Torsional levels of (trifluoromethoxy)benzene

Let φ be the C–C–O–C dihedral angle of (trifluoromethoxy)benzene (SMILES FC(F)(F)Oc1ccccc1). In cm⁻¹, on 2π-periodic functions,

H = −F d²/dφ² + V, F = 0.349, V = 192 + 94 cos 2φ − 78 cos 4φ + 19 cos 6φ − cos 8φ.

V was fitted to MP2/def2-TZVP energies along a relaxed scan (rms error 3 cm⁻¹), and F to the inverse reduced moment of inertia; the rounded numbers define H. Let E₀ < E₁ < … be the levels whose states are even in φ and have period π. Bound the ground level E₀ and the spacings above it, and find what they prove about the shape of (trifluoromethoxy)benzene. All claims are about this model, not about experiment.

Bounds, including derived ones, the tabulated min U and any figure marked "at least" or "at most", are rounded outwards (lower ones down, upper ones up). Percentages come from the printed numbers.

Between 0° and 90°, V peaks at 41° (271.5). The well at 0° has V = 226.000 and V″ = 252.000, so its harmonic quantum is √(2·0.349·252.000) = 13.263 and its harmonic ground level 232.632. The well at 90° has V = 0.000 and V″ = 2372.00, so its harmonic quantum is √(2·0.349·2372.00) = 40.690 and its harmonic ground level 20.345.

For any S(φ), Barta's inequality with exp S gives E₀ ≥ min U, where U = V − 0.349(S″ + S′²). A cosine series S makes U a polynomial in cos 2φ, whose minimum is checked by Sturm's theorem.

S = −13.36 cos 2φ gives U ≈ 67.41 + 75.35 cos 2φ + 46.59 cos 4φ + 19.00 cos 6φ − 1.00 cos 8φ, with the minima 18.93 at 48° and 18.65 at 90°.

S = −12.56799 cos 2φ + 0.417627 cos 4φ gives a U with the minima 19.87695 at 81° and 19.87694 at 90°.

S = −13.1158778 cos 2φ + 0.1977164 cos 4φ − 0.03695037 cos 6φ gives a U with the minima 19.878045 at 77° and 19.878044 at 86°.

cosines in S | best min U found | distance to the upper bound 19.878087, relative to the zero-point energy 19.9 | time
1 | 18.6 | 6.4% | 80 ms
2 | 19.8769 | 0.0060% | 100 ms
3 | 19.878044 | 0.00022% | 200 ms

Excited levels need another argument. Keep cos mφ for even m ≤ M. Within the omitted waves H ≥ 0.349m², and only the first 4 of them couple back, so a finite matrix bounds every level from below. That floor passes E₄ only from m ≈ √(232.7/0.349) = 25.8. The upper ends are Ritz values, and the results after this table use M = 48. Rows that would repeat the one above are left out.

M | E₀ | E₄ | time
12 | [11, 22] | [139, 259] | 9 ms
18 | [19.75, 19.97] | [194, 248] | 10 ms
24 | [19.8770, 19.8796] | [232.70315, 232.70329] | 10 ms
30 | [19.878082, 19.878096] | [232.703247, 232.703251] | 10 ms
36 | [19.878086, 19.878087] | [232.703249, 232.703250] | 10 ms

In this table Barta's bound with 3 cosines is passed at M = 30. The lowest harmonic level, 20.345, is too high by at least 0.46.

With E₁ in [95.4611, 95.4612], the spacing E₁ − E₀ is 75.583 to 75.584. The same truncation works in the other sectors, where the bounds are subtracted before rounding. Among sin mφ with even m, the lowest level is 38.787 to 38.788 above E₀. Among cos mφ with odd m, the lowest level is 38.787 to 38.788 above E₀. Among sin mφ with odd m, the lowest level is at most 2×10⁻¹⁰ above E₀. E₀ is about 251.6 below the lowest peak, at 41°.

Which levels belong to the well at 0°? A Ritz vector's residual, over the certified distance to the neighbouring levels, bounds the error in any probability (Davis–Kahan), here by 0.0003. The weights from 0° to 41°, with its symmetric images, are:

level | energy | weight
E₀ | [19.878086, 19.878087] | ≤ 0.001
E₁ | [95.4611, 95.4612] | ≤ 0.001
E₂ | [162.5489, 162.5490] | ≤ 0.001
E₃ | [219.6043, 219.6044] | ≤ 0.001
E₄ | [232.703249, 232.703250] | ≥ 0.999

So E₄ is the first of these levels to lie mostly in that range, and it is below the well's rim, 271.5. That conformer of (trifluoromethoxy)benzene is 212.82 to 212.83 cm⁻¹ above the ground level. Against the well at 90°, the minima alone would say 226.00, and the harmonic levels 212.29.

Gaps and ratios use the printed bounds unless stated. Intermediate decimals and uncertified values are each rounded from full precision, but the harmonic levels and the differences between wells use the printed ones.